# A lower bound from separate bonds, with squares for the couplings between them: the out-of-plane π electrons of the molecule N#COC#N

The molecule C₂N₂O (SMILES N#COC#N, with its heavy atoms numbered from the left). Bond lengths in Å: N1–C2, C4–N5 1.14. We keep 6 electrons in 5 atom-centred combinations of RHF/6-31G orbitals, and freeze the other 28. They are 1 = p(N1), 2 = p(C2), 3 = p(O), 4 = p(C4), 5 = p(N5). Only the Coulomb integrals (pp|qq) are kept, and the mean field of the others is included in h. Off-diagonal elements of h that are smaller than 20 millihartree are dropped.

H = Σ h_pq E_pq + ½ Σ (pq|rs) (E_pq E_rs − δ_qr E_ps), where E_pq = a†_p↑ a_q↑ + a†_p↓ a_q↓. It is defined by these rounded integrals, in millihartree, with h_pq = h_qp and (pq|rs) = (qp|rs) = (rs|pq). Any others are zero.
h11 = −1644, h22 = −1942, h33 = −2565, h44 = −1942, h55 = −1644, h12 = −207, h13 = 34, h23 = −151, h34 = −151, h35 = 34, h45 = −207
(11|11) = 756, (11|22) = 380, (11|33) = 209, (11|44) = 154, (11|55) = 119, (22|22) = 661, (22|33) = 359, (22|44) = 221, (22|55) = 154, (33|33) = 842, (33|44) = 359, (33|55) = 209, (44|44) = 661, (44|55) = 380, (55|55) = 756

Proved bounds are rounded outwards, the gaps between them come from the printed numbers, and a number after “at most” is rounded up. Means, estimates and other approximate numbers below are rounded one at a time, so a list of them can miss its exact total in the last digit, and one that shows as zero may just be small. The bounds and gains that are used to compare choices come from unrounded coefficients, so a proof with rounded ones can differ from them. Choices that are combined are tuned again together, so their gains do not simply add.

The aim is to bound the lowest energy E of 6 electrons from below, while solving nothing larger than two orbitals. Write E12 for E_pq with p = 1 and q = 2, n1 = E11, T12 = E12 + E21, d1 = n1 (n1 − 1)/2 for double occupation, and |X|² = X†X.

## Choosing the fragments

Keep together pairs of orbitals that form bonds in the Hartree–Fock state, and give each fragment the number of electrons that it has there, rounded:
A: orbitals 1 and 2, joined by h12 = −207, with two electrons
B: orbital 3, with two electrons
C: orbitals 4 and 5, joined by h45 = −207, with two electrons
Solving each bond in the mean field of the rest gives occupations near m = (1.1, 0.9, 2, 0.9, 1.1). The potential that these put on each orbital from the other fragments is (687.5, 1086.3, 1106, 1086.3, 687.5). Measure each fragment's excess of electrons Q, and each bond's dipole D, from them:
QA = n1 + n2 − 2, QB = n3 − 2, QC = n4 + n5 − 2
DA = (n1 − n2)/2 − 0.1, DC = (n4 − n5)/2 + 0.1

Then, with the mean field's double counting as the constant,
H = −2839.92 + HA + HB + HC + W + 34 T13 − 151 T23 − 151 T34 + 34 T35
HA = −956.5 n1 − 855.7 n2 + 756 d1 + 661 d2 + 380 n1 n2 − 207 T12
HB = −1459 n3 + 842 d3
HC = −855.7 n4 − 956.5 n5 + 661 d4 + 756 d5 + 380 n4 n5 − 207 T45
W = 284 QA QB + 162 QA QC + 51 QA DC + 284 QB QC − 150 QB DA + 150 QB DC − 51 QC DA − 32 DA DC

## A trial state

Each bond's lowest singlet comes from a 3 × 3 matrix. With the electrons created in the order of their orbitals, up before down, the fragments' states are close to
φA = 37|20⟩ + 50|↑↓⟩ − 50|↓↑⟩ + 31|02⟩, with ⟨HA⟩ ≈ −1714.8 and ⟨DA²⟩ ≈ 0.32
φB = |2⟩, with ⟨HB⟩ ≈ −2076.0
φC = 31|20⟩ + 50|↑↓⟩ − 50|↓↑⟩ + 37|02⟩, with ⟨HC⟩ ≈ −1714.8 and ⟨DC²⟩ ≈ 0.32
From the unrounded means, their product Φ has an energy of about −8345.5. Mixing in a little of what the couplings do to it, in amounts that are tuned numerically with the whole of H, gives
ψ = (1 − 0.05 E13 + 0.22 E23 + 0.22 E43 − 0.05 E53) Φ
and summing exactly over its determinants shows that E ≤ −8449.4.

## A first bound

Each T lies between −2 and 2, so the hops between fragments contribute at least −740. W has only cross terms, and since 2xy ≥ −x² − y², it becomes a sum of squares once enough of each Q² and D² is added. What is added is subtracted from that fragment's Hamiltonian. The amounts are tuned numerically. A Q² costs nothing so long as the fragment still prefers its own number of electrons, but a D² costs its mean value, so the tuning keeps those small.

Completing squares exactly, with the last Q eliminated, confirms that
W + 341 QA² + 298 QB² + 341 QC² + 19 DA² + 19 DC² ≥ 0.
Subtract from each fragment's Hamiltonian all the terms that were added for it to complete squares, and also μQ, with μ = −172, which changes nothing as the Q add up to zero. Its lowest levels with each number of electrons, rounded down, are then these.

| fragment | 0 | 1 | 2 | 3 | 4 |
| --- | --- | --- | --- | --- | --- |
| A | −1708.2 | −1636.7 | −1721.0 | −1630.8 | −1707.6 |
| B | −1536.0 | −1929.0 | −2076.0 | none | none |
| C | −1708.2 | −1636.7 | −1721.0 | −1630.8 | −1707.6 |

Adding the lowest of each gives E ≥ −2839.92 − 740 − 1721 − 2076 − 1721 = −9097.92.

The lower bound is at most 648.6 below the upper bound. Evaluating each nonnegative part in ψ shows where that slack lies.

| part | slack |
| --- | --- |
| the bound on the hops | 563.6 |
| the quadratic form | 53.6 |
| fragment A, above its lowest level | 6.2 |
| fragment B, above its lowest level | 18.9 |
| fragment C, above its lowest level | 6.2 |
| rounding of the total and of the rows above | 0.1 |

## What to improve

The couplings lower the energy from Φ to ψ by only about 103.9, as they act at second order, while this bound pays for them at first order. The cure is to use squares whose large part gives zero on Φ.

For the hops, it may help to use each bond's bonding and antibonding orbitals, which are nearly full and nearly empty unless the bond is stretched. Name them after the bond, with a star for antibonding. Before normalizing, simple ones are
A = (1, 1) and A* = (1, −1) on orbitals 1 and 2, with ⟨nA*⟩ ≈ 0.07 in φA
C = (1, 1) and C* = (1, −1) on orbitals 4 and 5, with ⟨nC*⟩ ≈ 0.07 in φC
Between the normalized orbitals, the hops are
−(117/√2) T(A, 3) + (185/√2) T(A*, 3) − (117/√2) T(3, C) − (185/√2) T(3, C*)

With the best coefficients, better squares would gain this much (computed, not proved).

| better squares for | gain |
| --- | --- |
| the hops as they stand | 449.5 |
| the hops in terms of bonding and antibonding orbitals | 473.6 |
| the dipoles | 10.9 |

The gain for the dipoles alone is no more than 2% of the gap between the bounds, so we don't try those squares together with the others.

Treat the hops in terms of bonding and antibonding orbitals.

Besides rounding, two things can make a proof fall short: its tuning leaves safety margins, and it doesn't split a coupling between two fragments if either unrounded part would be under a fifth of it.

## Squares for the hops that Pauli's principle blocks

A hop τ T between two nearly full orbitals p and q can hardly act. Summing over spin, |α a_p† − τ a_q†|²/α = τ T_pq + α (2 − n_p) + (τ²/α)(2 − n_q), in which both new terms nearly vanish on Φ. Between two nearly empty orbitals, use |α a_p + τ a_q|²/α in the same way. With α tuned, and rounding up,
−(117/√2) T(A, 3) + 153(2 − nA) + 44.8(2 − n3) ≥ 0
−(117/√2) T(3, C) + 44.8(2 − n3) + 153(2 − nC) ≥ 0

## Squares for the charge transfer

Let [Q > 0] and [Q < 0] project on too many and too few electrons in the fragment of orbital p. Removing an electron from p either starts from Q > 0 or ends at Q < 0, so, summing over spin,
|α a_p [Q > 0] + τ a_q|²/α + |α′ a_p† [Q < 0] − τ a_q†|²/α′ = τ T_pq + α n_p [Q > 0] + (τ²/α) n_q + α′ (2 − n_p) [Q < 0] + (τ²/α′)(2 − n_q).
The terms with α and α′ act only on ionized fragments, whose levels have room to come down. A hop's coefficient can be split into a part τ for each of its ends, to use the room in both fragments. With tuned values, and rounding up,
(117/√2) T(A*, 3) + 212 nA* [QA > 0] + 32.3 n3 + 171(2 − nA*) [QA < 0] + 40.1(2 − n3) ≥ 0
(68/√2) T(A*, 3) + 99.7(2 − n3) [QB < 0] + 23.2(2 − nA*) ≥ 0
−(68/√2) T(3, C*) + 99.7(2 − n3) [QB < 0] + 23.2(2 − nC*) ≥ 0
−(117/√2) T(3, C*) + 212 nC* [QC > 0] + 32.3 n3 + 171(2 − nC*) [QC < 0] + 40.1(2 − n3) ≥ 0

## The improved bound

Completing squares exactly, with the last Q eliminated, confirms that
W + 95 QA² + 293 QB² + 95 QC² + 65 DA² + 65 DC² ≥ 0.
Subtract from each fragment's Hamiltonian all the terms that were added for it to complete squares, and also μQ, with μ = −16, which changes nothing as the Q add up to zero. Its lowest levels with each number of electrons, rounded down, are then these.

| fragment | 0 | 1 | 2 | 3 | 4 |
| --- | --- | --- | --- | --- | --- |
| A | −1107.1 | −1786.6 | −1791.7 | −1788.1 | −1460.1 |
| B | −1942.4 | −2201.8 | −2205.2 | none | none |
| C | −1107.1 | −1786.6 | −1791.7 | −1788.1 | −1460.1 |

Adding the lowest of each gives E ≥ −2839.92 − 1791.7 − 2205.2 − 1791.7 = −8628.52.

The lower bound is at most 179.2 below the upper bound. Evaluating each nonnegative part in ψ shows where that slack lies.

| part | slack |
| --- | --- |
| the squares for T(A, 3) | 13.4 |
| the squares for T(A*, 3) | 50.1 |
| the squares for T(3, C) | 13.4 |
| the squares for T(3, C*) | 50.1 |
| the quadratic form | 50.2 |
| fragment A, above its lowest level | 0.7 |
| fragment B, above its lowest level | 0.4 |
| fragment C, above its lowest level | 0.7 |
| rounding of the total and of the rows above | 0.2 |

## Result

So, rounding outwards, −8628.6 ≤ E ≤ −8449.4 is proved for this Hamiltonian. The window is 179.2 millihartree wide. Diagonalizing in floating point gives E ≈ −8457.5, which isn't part of the proof.

# The same method for 10 electrons in 8 orbitals of uracil with its C4–H10 bond stretched to 1.25 Å

Uracil (C₄H₄N₂O₂, SMILES O=c1cc[nH]c(=O)[nH]1, with its heavy atoms numbered from the left), with its C4–H10 bond stretched from 1.08 to 1.25 Å. Bond lengths in Å: C3–C4 1.34; C6–O7 1.21; C6–N8 1.37. We keep 10 electrons in 8 atom-centred combinations of RHF/6-31G orbitals, and freeze the other 48. They are 1 = sp(C6→N8), 2 = sp(N8→C6), 3 = p(N5), 4 = p(C6), 5 = p(O7), 6 = p(N8), 7 = p(C3), 8 = p(C4). Only the Coulomb integrals (pp|qq) and the larger exchange integrals (pq|pq) are kept, and the mean field of the others is included in h. Off-diagonal elements of h that are smaller than 20 millihartree are dropped.

H = Σ h_pq E_pq + ½ Σ (pq|rs) (E_pq E_rs − δ_qr E_ps), where E_pq = a†_p↑ a_q↑ + a†_p↓ a_q↓. It is defined by these rounded integrals, in millihartree, with h_pq = h_qp and (pq|rs) = (qp|rs) = (rs|pq). Any others are zero.
h11 = −3776, h22 = −4069, h33 = −3121, h44 = −3503, h55 = −2914, h66 = −3524, h77 = −2353, h88 = −2499, h12 = −569, h34 = −136, h37 = 22, h38 = −141, h45 = −178, h46 = −137, h56 = 22, h67 = −40, h78 = −158
(11|11) = 823, (11|22) = 553, (11|33) = 320, (11|44) = 644, (11|55) = 355, (11|66) = 401, (11|77) = 192, (11|88) = 211, (22|22) = 956, (22|33) = 244, (22|44) = 410, (22|55) = 258, (22|66) = 671, (22|77) = 214, (22|88) = 200, (33|33) = 707, (33|44) = 334, (33|55) = 222, (33|66) = 214, (33|77) = 209, (33|88) = 330, (44|44) = 666, (44|55) = 372, (44|66) = 327, (44|77) = 180, (44|88) = 207, (55|55) = 808, (55|66) = 216, (55|77) = 129, (55|88) = 146, (66|66) = 649, (66|77) = 219, (66|88) = 190, (77|77) = 583, (77|88) = 325, (88|88) = 621
(14|14) = 74, (26|26) = 69

The aim is to bound the lowest energy E of 10 electrons from below, while solving nothing larger than two orbitals.

An exchange integral K = (pq|pq) contributes −½ K n_p n_q − 2K S_p·S_q + K P_pq to H, where S_p is the spin in orbital p and P_pq = (E_pq² + E_qp²)/2 moves a pair. Between fragments, count its first term as part of the Coulomb repulsion.

## Choosing the fragments

Keep together pairs of orbitals that form bonds in the Hartree–Fock state, and give each fragment the number of electrons that it has there, rounded:
A: orbitals 1 and 2, joined by h12 = −569, with two electrons
B: orbital 3, with two electrons
C: orbitals 4 and 5, joined by h45 = −178, with two electrons
F: orbital 6, with two electrons
G: orbitals 7 and 8, joined by h78 = −158, with two electrons
Solving each bond in the mean field of the rest gives occupations near m = (0.9, 1.1, 2, 0.7, 1.3, 2, 1.1, 0.9). The potential that these put on each orbital from the other fragments is (2729.5, 2798.8, 2033.7, 2703.6, 1752.6, 2410.65, 1557.9, 1784.6). Measure each fragment's excess of electrons Q, and each bond's dipole D, from them:
QA = n1 + n2 − 2, QB = n3 − 2, QC = n4 + n5 − 2, QF = n6 − 2, QG = n7 + n8 − 2
DA = (n1 − n2)/2 + 0.1, DC = (n4 − n5)/2 + 0.3, DG = (n7 − n8)/2 − 0.1

Then, with the mean field's double counting as the constant,
H = −10957.33 + HA + HB + HC + HF + HG + W − 136 T34 + 22 T37 − 141 T38 − 137 T46 + 22 T56 − 40 T67 − 148 S1·S4 + 74 P14 − 138 S2·S6 + 69 P26
HA = −1046.5 n1 − 1270.2 n2 + 823 d1 + 956 d2 + 553 n1 n2 − 569 T12
HB = −1087.3 n3 + 707 d3
HC = −799.4 n4 − 1161.4 n5 + 666 d4 + 808 d5 + 372 n4 n5 − 178 T45
HF = −1113.35 n6 + 649 d6
HG = −795.1 n7 − 714.4 n8 + 583 d7 + 621 d8 + 325 n7 n8 − 158 T78
W = 282 QA QB + 407.5 QA QC + 518.75 QA QF + 204.25 QA QG + 202 QA DC − 2.5 QA DG + 278 QB QC + 214 QB QF + 269.5 QB QG + 76 QB DA + 112 QB DC − 121 QB DG + 271.5 QC QF + 165.5 QC QG + 147 QC DA − 22 QC DG + 204.5 QF QG − 235.5 QF DA + 111 QF DC + 29 QF DG − 5.5 QG DA + 56 QG DC + 100 DA DC − 33 DA DG − 10 DC DG

## A trial state

Each bond's lowest singlet comes from a 3 × 3 matrix. With the electrons created in the order of their orbitals, up before down, the fragments' states are close to
φA = 38|20⟩ + 50|↑↓⟩ − 50|↓↑⟩ + 49|02⟩, with ⟨HA⟩ ≈ −2753.8 and ⟨DA²⟩ ≈ 0.42
φB = |2⟩, with ⟨HB⟩ ≈ −1467.6
φC = 18|20⟩ + 47|↑↓⟩ − 47|↓↑⟩ + 50|02⟩, with ⟨HC⟩ ≈ −1848.1 and ⟨DC²⟩ ≈ 0.30
φF = |2⟩, with ⟨HF⟩ ≈ −1577.7
φG = 41|20⟩ + 50|↑↓⟩ − 50|↓↑⟩ + 27|02⟩, with ⟨HG⟩ ≈ −1397.2 and ⟨DG²⟩ ≈ 0.31
From the unrounded means, their product Φ has an energy of about −20001.7. Mixing in a little of what the couplings do to it, in amounts that are tuned numerically with the whole of H, gives
ψ = (1 − 0.05 DA DC + 0.24 E43 + 0.22 E46 − 0.08 E53 − 0.09 E56 − 0.08 E73 + 0.05 E76 + 0.24 E83) Φ
and summing exactly over its determinants shows that E ≤ −20172.3.

## A first bound

Each T lies between −2 and 2, so the hops between fragments contribute at least −996. Each P_pq − 2 S_p·S_q is at least −1, as its two parts act on different occupations, so the exchange contributes at least −143.

Completing squares exactly, with the last Q eliminated, confirms that
W + 579 QA² + 304 QB² + 262 QC² + 354 QF² + 255 QG² + 172 DA² + 116 DC² + 19 DG² ≥ 0.
Subtract from each fragment's Hamiltonian all the terms that were added for it to complete squares, and also μQ, with μ = −73, which changes nothing as the Q add up to zero. Its lowest levels with each number of electrons, rounded down, are then these.

| fragment | 0 | 1 | 2 | 3 | 4 |
| --- | --- | --- | --- | --- | --- |
| A | −2463.8 | −2431.9 | −2829.9 | −2600.0 | −2814.2 |
| B | −1362.0 | −1464.3 | −1467.6 | none | none |
| C | −1204.5 | −1585.2 | −1885.2 | −1881.9 | −1872.1 |
| F | −1562.0 | −1540.4 | −1577.7 | none | none |
| G | −1166.2 | −1250.4 | −1403.2 | −1367.4 | −1389.2 |

Adding the lowest of each gives E ≥ −10957.33 − 996 − 143 − 2829.9 − 1467.6 − 1885.2 − 1577.7 − 1403.2 = −21259.93.

The lower bound is at most 1087.7 below the upper bound.

| part | slack |
| --- | --- |
| the bound on the hops | 747.8 |
| the bound on the exchange | 143.0 |
| the quadratic form | 182.6 |
| fragment A, above its lowest level | 3.7 |
| fragment B, above its lowest level | 0.5 |
| fragment C, above its lowest level | 3.1 |
| fragment F, above its lowest level | 3.0 |
| fragment G, above its lowest level | 4.0 |

## What to improve

The couplings lower the energy from Φ to ψ by only about 170.6, as they act at second order, while this bound pays for them at first order.

For the hops, it may help to use each bond's bonding and antibonding orbitals, which are nearly full and nearly empty unless the bond is stretched. Before normalizing, simple ones are
A = (1, 1) and A* = (1, −1) on orbitals 1 and 2, with ⟨nA*⟩ ≈ 0.02 in φA
C = (3, 4) and C* = (4, −3) on orbitals 4 and 5, with ⟨nC*⟩ ≈ 0.07 in φC
G = (1, 1) and G* = (1, −1) on orbitals 7 and 8, with ⟨nG*⟩ ≈ 0.08 in φG
Between the normalized orbitals, the hops are
−81.6 T(3, C) − 108.8 T(3, C*) − (119/√2) T(3, G) + (163/√2) T(3, G*) − 64.6 T(C, 6) − 122.8 T(C*, 6) − (40/√2) T(6, G) − (40/√2) T(6, G*)

With the best coefficients, better squares would gain this much (computed, not proved).

| better squares for | gain |
| --- | --- |
| the hops as they stand | 426.1 |
| the hops in terms of bonding and antibonding orbitals | 395.4 |
| the exchange | 120.2 |
| the dipoles | 110.0 |

Combined with the exchange and the dipoles, the two ways of treating the hops would gain about 744.8 and 698.7 in all, when tuned together. Treat the hops as they stand, the exchange and the dipoles.

## Squares for the charge transfer

With tuned values, and rounding up,
−136 T34 + 152(2 − n3) [QB < 0] + 121.7(2 − n4) ≥ 0
22 T37 + 16.7(2 − n3) [QB < 0] + 29.1(2 − n7) ≥ 0
−141 T38 + 163(2 − n3) [QB < 0] + 122(2 − n8) ≥ 0
−137 T46 + 293(2 − n6) [QF < 0] + 64.1(2 − n4) ≥ 0
22 T56 + 18.5(2 − n6) [QF < 0] + 26.2(2 − n5) ≥ 0
−40 T67 + 57.6(2 − n6) [QF < 0] + 27.8(2 − n7) ≥ 0

## Squares for the exchange

The spin S_p of one orbital in a bond turns the bond's singlet into its triplet. So does the anti-Hermitian spin current S_pq − S_qp, where S_pq = ½ a_p† σ a_q with σ the Pauli matrices. A combination Y of the two annihilates the singlet if, apart from its sign, the current's coefficient is the covalent amplitude divided by the sum of the ionic ones. Rounding that gives
Y1 = S1 − 0.57(S12 − S21)
Y2 = S2 + 0.57(S12 − S21)

The spin of a filled or empty orbital gives zero on Φ as it is, so there Y_p = S_p. For a spin S_r in another fragment, summing over components, |α Y_p + ½ τ S_r|²/α = τ S_p·S_r + α |Y_p|² + (τ²/4α) S_r², and α can grow until an excited level of p's fragment comes down to its ground state. With tuned values, and rounding up,
−148 S1·S4 + 408|Y1|² + 13.5 S4² ≥ 0
−138 S2·S6 + 168|Y2|² + 28.4 S6² ≥ 0

Removing a pair from orbital p, with b_p = a_p↓ a_p↑, either starts from Q > 0 in its fragment or ends at Q < −1. With brackets for the projectors on these, and e_p = 1 − n_p + d_p for an empty orbital, the squares |α b_p [Q > 0] + τ b_q|²/α + |α′ b_p† [Q < −1] + τ b_q†|²/α′ give, after rounding up,
74 P14 + 131 d1 [QA > 0] + 41.9 d4 + 1503 e1 [QA < −1] + 3.7 e4 ≥ 0
69 P26 + 256 e6 [QF < −1] + 18.6 e2 ≥ 0

## Squares for the dispersion

Give half of each product of two dipoles to each of its bonds. The terms of W with a dipole are then Σ D V, where the fields are
VA = 76 QB + 147 QC − 235.5 QF − 5.5 QG + 50 DC − 16.5 DG
VC = 202 QA + 112 QB + 111 QF + 56 QG + 50 DA − 5 DG
VG = −2.5 QA − 121 QB − 22 QC + 29 QF − 16.5 DA − 5 DC
D doesn't vanish on a bond's state φ, but the anti-Hermitian current E_pq − E_qp excites φ in nearly the same way. So R = D + y (E_pq − E_qp) nearly annihilates it, when y minimizes the length of Rφ:
RA = DA − 0.43(E12 − E21), with ⟨|RA|²⟩ ≈ 0.000 in φA
RC = DC − 0.32(E45 − E54), with ⟨|RC|²⟩ ≈ 0.014 in φC
RG = DG − 0.33(E78 − E87), with ⟨|RG|²⟩ ≈ 0.004 in φG
The current drops out of the cross term of the square w |R + V/2w|² = w |R|² + D V + V²/4w, because it commutes with V. That replaces D V by −V²/4w, a polarization energy, and subtracts w |R|² from the bond's Hamiltonian. So w can grow until that brings one of the bond's other levels down to φ. Tuning all the coefficients together gives w = 702 for A, w = 305 for C and w = 180 for G. What is left of W is its terms with two Q, which we call W′.

## The improved bound

Completing squares exactly, with the last Q eliminated, confirms that
W′ − VA²/2808 − VC²/1220 − VG²/720 + 377 QA² + 188 QB² + 179 QC² + 214 QF² + 156 QG² + 13 DA² + 7 DC² + 2 DG² ≥ 0.
Subtract from each fragment's Hamiltonian all the terms that were added for it to complete squares, and also μQ, with μ = 143, which changes nothing as the Q add up to zero. Its lowest levels with each number of electrons, rounded down, are then these.

| fragment | 0 | 1 | 2 | 3 | 4 |
| --- | --- | --- | --- | --- | --- |
| A | −2750.8 | −2136.3 | −2763.1 | −2758.1 | −2574.6 |
| B | −1129.4 | −1464.0 | −1467.6 | none | none |
| C | −885.8 | −1661.3 | −2168.7 | −2165.2 | −2031.6 |
| F | −1564.2 | −1574.8 | −1577.7 | none | none |
| G | −697.7 | −1215.8 | −1594.7 | −1590.8 | −1426.9 |

Adding the lowest of each gives E ≥ −10957.33 − 2763.1 − 1467.6 − 2168.7 − 1577.7 − 1594.7 = −20529.13.

The lower bound is at most 356.9 below the upper bound.

| part | slack |
| --- | --- |
| the squares for T34 | 91.1 |
| the squares for T37 | 17.6 |
| the squares for T38 | 85.1 |
| the squares for T46 | 23.9 |
| the squares for T56 | 9.9 |
| the squares for T67 | 25.4 |
| the squares for S1·S4 | 6.2 |
| the squares for P14 | 5.3 |
| the squares for S2·S6 | 1.7 |
| the squares for P26 | 3.0 |
| the square with RA | 4.7 |
| the square with RC | 5.6 |
| the square with RG | 3.5 |
| the quadratic form | 20.6 |
| fragment A, above its lowest level | 0.6 |
| fragment B, above its lowest level | 0.6 |
| fragment C, above its lowest level | 41.2 |
| fragment F, above its lowest level | 0.2 |
| fragment G, above its lowest level | 10.7 |

## Result

So, rounding outwards, −20529.2 ≤ E ≤ −20172.3 is proved for this Hamiltonian. The window is 356.9 millihartree wide. Diagonalizing in floating point gives E ≈ −20226.3, which isn't part of the proof.